Ising model on the fcc lattice: how to share the energy among clusters

The infinite fcc lattice consists of the integer points (x, y, z) with x + y + z even, with metric R² = x² + y² + z². Each site has a spin σ = ±1, and H = Σ J σᵢσⱼ, counting each pair once, with couplings labelled by symmetry class.

class | R² | example | pairs per site
1 | 2 | (0,0,0) to (1,1,0) | 6
3 | 6 | (0,0,0) to (2,1,1) | 12
4 | 8 | (0,0,0) to (2,2,0) | 6

Bound the ground-state energy per site, E₀, for (J₁, J₃, J₄) = (3, −2, 1), (5, −1, −1) and (5, −3, −3).

With spatial averages C = ⟨σᵢσⱼ⟩, the energy per site is E = 6J₁C₁ + 12J₃C₃ + 6J₄C₄. If a cluster's energy ε averages to E over its symmetry images, then E₀ ≥ min ε. Equal shares divide each coefficient by the number of such terms in the cluster. Optimized shares, from a linear program, move weight between terms that are congruent under the lattice's symmetries. Consistent marginals also allow differences of congruent products that are not in H, which average to zero too. Every bound is checked exactly on all states. The clusters need not be nested, and a site's letter also stands for its value.

sites | cluster | terms in C₁, C₃, C₄ | states up to symmetry
7 | a (0,1,−1), b (1,2,−1), c (0,0,0), d (1,1,0), e (2,2,0), f (1,0,1), g (2,1,1) | 12, 6, 3 | 26
8 | a (0,1,−1), b (2,1,−1), c (0,0,0), d (2,0,0), e (0,2,0), f (2,2,0), g (0,1,1), k (2,1,1) | 8, 8, 4 | 34
10 | a (0,0,0), b (1,1,0), c (2,2,0), d (1,0,1), e (0,1,1), f (2,1,1), g (1,2,1), k (2,0,2), l (1,1,2), m (0,2,2) | 24, 12, 6 | 90
13 | a (1,0,−1), b (0,1,−1), c (2,1,−1), d (1,2,−1), e (0,0,0), f (2,0,0), g (1,1,0), k (0,2,0), l (2,2,0), m (1,0,1), o (0,1,1), p (2,1,1), r (1,2,1) | 36, 24, 6 | 288
14 | a (0,0,0), b (2,0,0), c (1,1,0), d (0,2,0), e (2,2,0), f (1,0,1), g (0,1,1), k (2,1,1), l (1,2,1), m (0,0,2), o (2,0,2), p (1,1,2), r (0,2,2), s (2,2,2) | 36, 24, 12 | 554

The 8-site cluster can be checked by hand. The table below lists its states up to symmetry and a flip of all spins, with their sums of the terms in C₁, C₃, C₄, and their energies.
For (3, −2, 1), equal shares for (C₁, C₃, C₄) are (9/4, −3, 3/2), which gives ε₁ ≥ −48. Adding −(21/8)(ab + cd + ef + gk) + (21/8)(ag + bk + ce + df), which averages to 0, gives ε₁′ ≥ −27.
For (5, −1, −1), equal shares are (15/4, −3/2, −3/2), which gives ε₂ ≥ −36. Adding −(3/2)(ab + cd + ef + gk) + (3/2)(ag + bk + ce + df), which averages to 0, gives ε₂′ ≥ −24.
For (5, −3, −3), equal shares are (15/4, −9/2, −9/2), which gives ε₃ ≥ −48. Adding −3(ab + cd + ef + gk) + 3(ag + bk + ce + df), which averages to 0, gives ε₃′ ≥ −24.

abcdefgk | sums of its terms | 4ε₁ | 2ε₁′ | 4ε₂ | ε₂′ | 4ε₃ | ε₃′
++++++++ | 8, 8, 4 | 0 | 0 | 48 | 12 | −96 | −24
+++++++− | 4, 4, 2 | 0 | 0 | 24 | 6 | −48 | −12
++++++−− | 0, 0, 0 | 0 | −21 | 0 | −6 | 0 | −12
+++++−+− | 4, 0, 0 | 36 | 18 | 60 | 15 | 60 | 15
+++++−−+ | 0, 4, 0 | −48 | −24 | −24 | −6 | −72 | −18
+++++−−− | 0, 0, −2 | −12 | −27 | 12 | −3 | 36 | −3
++++−−−− | 0, 0, −4 | −24 | −54 | 24 | −6 | 72 | −6
+++−+−++ | 0, 0, 0 | 0 | 21 | 0 | 6 | 0 | 12
+++−+−+− | 4, −4, −2 | 72 | 57 | 96 | 30 | 168 | 54
+++−+−−+ | −4, 4, −2 | −96 | −27 | −72 | −12 | −96 | −12
+++−+−−− | 0, 0, −4 | −24 | −12 | 24 | 6 | 72 | 18
+++−−+++ | 0, 0, 4 | 24 | 12 | −24 | −6 | −72 | −18
+++−−++− | 0, 0, 2 | 12 | 6 | −12 | −3 | −36 | −9
+++−−+−− | 0, 0, 0 | 0 | −21 | 0 | −6 | 0 | −12
+++−−−++ | −4, −4, 2 | 24 | 12 | −48 | −12 | −24 | −6
+++−−−+− | 0, −4, 0 | 48 | 24 | 24 | 6 | 72 | 18
+++−−−−+ | −4, 0, 0 | −36 | −18 | −60 | −15 | −60 | −15
++−−−−++ | −8, −8, 4 | 48 | 24 | −96 | −24 | −48 | −12
+−+−+−+− | 8, −8, −4 | 144 | 114 | 192 | 60 | 336 | 108
+−+−+−−+ | 0, 0, 0 | 0 | 21 | 0 | 6 | 0 | 12
+−+−−+−+ | 0, 0, 4 | 24 | 12 | −24 | −6 | −72 | −18
+−−+−++− | −8, 8, −4 | −192 | −54 | −144 | −24 | −192 | −24

For (3, −2, 1), take σ = −1 only where 2x + z ≡ 0, 1 mod 4 (4-site cell, chalcopyrite-like order). Its moments (C₁, C₃, C₄) are (−1/3, 1/3, −1/3), so E₀ ≤ −16. The table gives a lowest state of each cluster under equal shares, and its lower bounds. Gaps, in brackets, are relative to the ordering energy (a uniformly random configuration’s energy minus this one’s), 16. An entry “same” repeats the bound to its left.

sites | lowest state | equal | optimized | marginals
7 | +−−+++− | −39 (144%) | −32 (100%) | same
8 | +−−+−++− | −48 (200%) | same | −27 (69%)
10 | ++−−−+++−+ | −33/2 (3.1%) | −16 | same
13 | +++−−−++++−−− | −18 (13%) | −120/7 (7.1%) | −288/17 (5.9%)
14 | ++−+−−−+++−+−− | −18 (13%) | −16 | same

So E₀ = −16. On 7 sites equal shares pick +−−+++−, which, averaged over the cluster's symmetries, gives ⟨ad⟩ = 0 but ⟨ab⟩ = −1, although these are congruent. On 8 sites optimized shares still allow +−−+−++−, which gives ⟨ag⟩ = 1 but ⟨ab⟩ = −1.

For (5, −1, −1), take σ = −1 only where y ≡ 0 mod 2 (2-site cell, L1₀ order). Its moments are (−1/3, −1/3, 1), so E₀ ≤ −12. Gaps, in brackets, are relative to the ordering energy, 12.

sites | lowest state | equal | optimized | marginals
7 | +−−+++− | −21 (75%) | −20 (67%) | same
8 | +−−+−++− | −36 (200%) | same | −24 (100%)
10 | ++−−−+++−+ | −27/2 (13%) | −12 | same
13 | ++++−−−−−++++ | −12 | same | same
14 | ++−+−−−+++−+−− | −16 (33%) | −12 | same

So E₀ = −12.

For (5, −3, −3), take σ = +1 everywhere. Its moments are (1, 1, 1), so E₀ ≤ −24. Gaps, in brackets, are relative to the ordering energy, 24.

sites | lowest state | equal | optimized | marginals
7 | +++−+++ | −54 (125%) | −40 (67%) | same
8 | +−−+−++− | −48 (100%) | same | −24
10 | ++++−−++++ | −30 (25%) | −192/7 (14%) | same
13 | ++++++−++++++ | −44 (83%) | −24 | same
14 | ++−+−−−+++−+−− | −28 (17%) | −192/7 (14%) | −24

So E₀ = −24.

The linear programs for the two largest clusters took 0.1 s on 13 sites and 0.2 s on 14 sites.